Building the Kantorovich potential of three electrons on 9 sites of a square lattice

A finite lattice model has three electrons, at most one per site. The sites are A (0,0), B (1,0), C (2,0), D (3,0), E (0,1), F (1,1), G (2,1), H (1,2), J (2,2):

  A B C D
  E F G
    H J

The gate-screened pair energy 200(1/r − 1/√(r² + 4)) is rounded to w = 111, 60, 29, 23, 13, 11, 10 at squared distances r² = 1, 2, 4, 5, 8, 9, 10. The mean occupations are ρ = A 0.2, B 0.2, C 0.3, D 0.5, E 0.2, F 0.3, G 0.4, H 0.4, J 0.5. A plan is a mixture of configurations (lists of occupied sites) with these means, and V is the least mean repulsion of any plan. No quantum state with these occupations has less.

The pair energies are
    B   C   D   E   F   G   H   J
A 111  29  11 111  60  23  23  13
B     111  29  60 111  60  29  23
C         111  23  60 111  23  29
D              10  23  60  13  23
E                 111  29  60  23
F                     111 111  60
G                          60 111
H                             111

Given any potential u on the sites, call a configuration's repulsion minus its sum of u its net energy. If c is the lowest of the 84 net energies, averaging gives V ≥ c + Σ u_i ρ_i. Start from the Hartree potential Σ_{j≠i} w_ij ρ_j, rounded: u = A 102, B 162, C 174, D 91, E 127, F 205, G 199, H 149, J 139. The lowest is CFJ, with c = 149 − 174 − 205 − 139 = −369, so V ≥ −369 + 446.1 = 77.1.

If every lowest configuration has at most k electrons in a set S, but ρ(S) > k, raising u on S by δ gains δ(ρ(S) − k), until a fuller configuration ties. Each step scans many sets for an S with a large gain. It lists the configurations that are lowest, then one that ties with them soonest and its present net energy.
1. S = D has ρ = 0.5 but gets none from CFJ. BDH has 1 there, at 71 − 162 − 91 − 149 = −331, so δ = 38. Now u = (102, 162, 174, 129, 127, 205, 199, 149, 139), c = −369, V ≥ 96.1.
2. S = ACDGHJ has ρ = 2.3 but gets 2 from BDH, CFJ. ACH has 3 there, at 75 − 102 − 174 − 149 = −350, so δ = 19. Now u = (121, 162, 193, 148, 127, 205, 218, 168, 158), c = −407, V ≥ 101.8.
3. S = G has ρ = 0.4 but gets none from ACH, BDH, CFJ. AGH has 1 there, at 106 − 121 − 218 − 168 = −401, so δ = 6. Now u = (121, 162, 193, 148, 127, 205, 224, 168, 158), c = −407, V ≥ 104.2.
4. S = ABCDEGJ has ρ = 2.3 but gets 2 from ACH, AGH, BDH, CFJ, DGH. CEJ has 3 there, at 75 − 193 − 127 − 158 = −403, so δ = 4. Now u = (125, 166, 197, 152, 131, 205, 228, 168, 162), c = −415, V ≥ 105.4.
5. S = ABDEFGJ has ρ = 2.3 but gets at most 2 from ACH, AGH, BDH, CEJ, CFJ, DGH. DFJ has 3 there, at 106 − 152 − 205 − 162 = −413, so δ = 2. Now u = (127, 168, 197, 154, 133, 207, 230, 168, 164), c = −419, V ≥ 106.
6. S = BGJ has ρ = 1.1 but gets 1 from AGH, BDH, CEJ, CFJ, DFJ, DGH. BGH has 2 there, at 149 − 168 − 230 − 168 = −417, so δ = 2. Now u = (127, 170, 197, 154, 133, 207, 232, 168, 166), c = −421, V ≥ 106.2.
7. S = ABCDGJ has ρ = 2.1 but gets 2 from AGH, BDH, BGH, CEJ, CFJ, DFJ, DGH. ACJ has 3 there, at 71 − 127 − 197 − 166 = −419, so δ = 2. Now u = (129, 172, 199, 156, 133, 207, 234, 168, 168), c = −425, V ≥ 106.4.

The lowest configurations can now be mixed into ρ, and such a plan attains the bound:
probability | configuration | repulsion | sum of u
0.2 | CEJ | 23 + 29 + 23 = 75 | 500
0.2 | DFJ | 23 + 23 + 60 = 106 | 531
0.1 | ADG | 11 + 23 + 60 = 94 | 519
0.1 | AGH | 23 + 23 + 60 = 106 | 531
0.1 | BDH | 29 + 29 + 13 = 71 | 496
0.1 | BGH | 60 + 29 + 60 = 149 | 574
0.1 | CFJ | 60 + 29 + 60 = 149 | 574
0.1 | DGH | 60 + 13 + 60 = 133 | 558
Hence V = 0.2·75 + 0.2·106 + 0.1·94 + 0.1·106 + 0.1·71 + 0.1·149 + 0.1·149 + 0.1·133 = 106.4, which is 116.32 below the mean field, Σ_{i<j} w_ij ρ_i ρ_j = 222.72. Relative to that 116.32, the gap was 25% initially, 4.0% after step 2, 0.86% after step 4 and 0.17% after step 6.

A state with this density exceeds V by its mean net energy above c. The next configurations are DEG (1 above), ACH (4 above), BDJ (4 above), BDG (12 above), CGH (18 above) and ADH (19 above), which ties with one other. So any state with this density, quantum or classical, whose repulsion is at most 106.5 has at least 90% of its probability on the nine lowest ones.